A one-dimensional mixture of three Bose gases with contact repulsion

Spinless particles fill an infinite line, with ħ = 1, total density 1 and pair potentials λc δ(x − x′). We bound the ground-state energy per particle, E, at λ = 0.02, 0.1, 1 and 5.

Species | Density | Mass | c with A | c with B | c with C
A (boson) | 0.3 | 1 | 3 | 3 | 3
B (boson) | 0.2 | 1.25 | 3 | 8 | 4
C (boson) | 0.5 | 1 | 3 | 4 | 5

Bounds on E and e(γ) are rounded outwards (lower ones down, upper ones up). Gaps come from the printed numbers.

A Lieb–Liniger gas of density n, inverse mass μ and coupling g has the energy density μn³e(γ)/2, with γ = g/(μn). Here e rises from γ at weak coupling to π²/3, and is enclosed from its integral equation, at the unrounded γ. The lowest state of any symmetry is bosonic, so this is a lower bound for any set of species that share μ and g. Split H into such pieces, where the μ's of those that hold a species add to at most its 1/mass, and the g's of those that hold a pair to at most its λc. The pieces' energies add to a lower bound.

λ | Piece | n | μ | g | γ | e(γ) ≥ | Energy
0.02 | ABC | 1 | 0.57 | 0.06 | 0.105 | 0.09148 | 0.026072
0.02 | BC | 0.7 | 0.13 | 0.02 | 0.220 | 0.1791 | 0.003993
0.02 | B | 0.2 | 0.1 | 0.08 | 4.00 | 1.584 | 0.000634
0.02 | C | 0.5 | 0.3 | 0.02 | 0.133 | 0.1138 | 0.002134
So E ≥ 0.03283.
0.1 | ABC | 1 | 0.66 | 0.3 | 0.455 | 0.3377 | 0.11144
0.1 | BC | 0.7 | 0.14 | 0.1 | 1.02 | 0.6490 | 0.01558
0.1 | C | 0.5 | 0.2 | 0.1 | 1.00 | 0.6391 | 0.00799
So E ≥ 0.1350. Unused coupling: BB 0.4.
1 | ABC | 1 | 0.75 | 3 | 4.00 | 1.584 | 0.5940
1 | BC | 0.7 | 0.05 | 0.74 | 21.1 | 2.750 | 0.0236
1 | C | 0.5 | 0.2 | 1.26 | 12.6 | 2.466 | 0.0308
So E ≥ 0.648. Unused coupling: BB 4.26, BC 0.26.
5 | ABC | 1 | 0.8 | 13 | 16.3 | 2.617 | 1.0468
5 | AC | 0.8 | 0.2 | 1.93 | 12.1 | 2.438 | 0.1248
So E ≥ 1.171. Unused coupling: AA 0.07, AB 2, AC 0.07, BB 27, BC 7, CC 10.07.

From above, a group of species shares one Lieb–Liniger wavefunction, with μ averaged over its particles and g over its pairs. Groups that overlap are independent, and add the mean field λc n n′ for each two of their species.

λ | Group | n | μ | g | γ | e(γ) ≤ | Energy
0.02 | ABC | 1 | 0.96 | 0.078 | 0.0813 | 0.071852 | 0.034489
So E ≤ 0.03449.
0.1 | ABC | 1 | 0.96 | 0.39 | 0.406 | 0.3070 | 0.14736
So E ≤ 0.1474.
1 | ABC | 1 | 0.96 | 3.9 | 4.06 | 1.598 | 0.7670
So E ≤ 0.767.
5 | ABC | 1 | 0.96 | 19.5 | 20.3 | 2.732 | 1.3114
So E ≤ 1.312.

Method | λ = 0.02 | λ = 0.1 | λ = 1 | λ = 5
E ≥, pieces of one species (0.02 s per λ) | 0.01455 | 0.0542 | 0.185 | 0.241
E ≥, pieces of up to two species (0.06 s) | 0.02624 | 0.1049 | 0.460 | 0.706
E ≥, pieces of up to three species (0.07 s) | 0.03283 | 0.1350 | 0.648 | 1.171
E ≤, all independent | 0.03516 | 0.1573 | 1.216 | 5.392
E ≤, one group | 0.03449 | 0.1474 | 0.767 | 1.312
E ≤, all apart | 0.04189 | 0.1736 | 0.822 | 1.334
E ≤, best grouping | 0.03449 | 0.1474 | 0.767 | 1.312
best gap/upper bound | 4.8% | 8.4% | 16% | 11%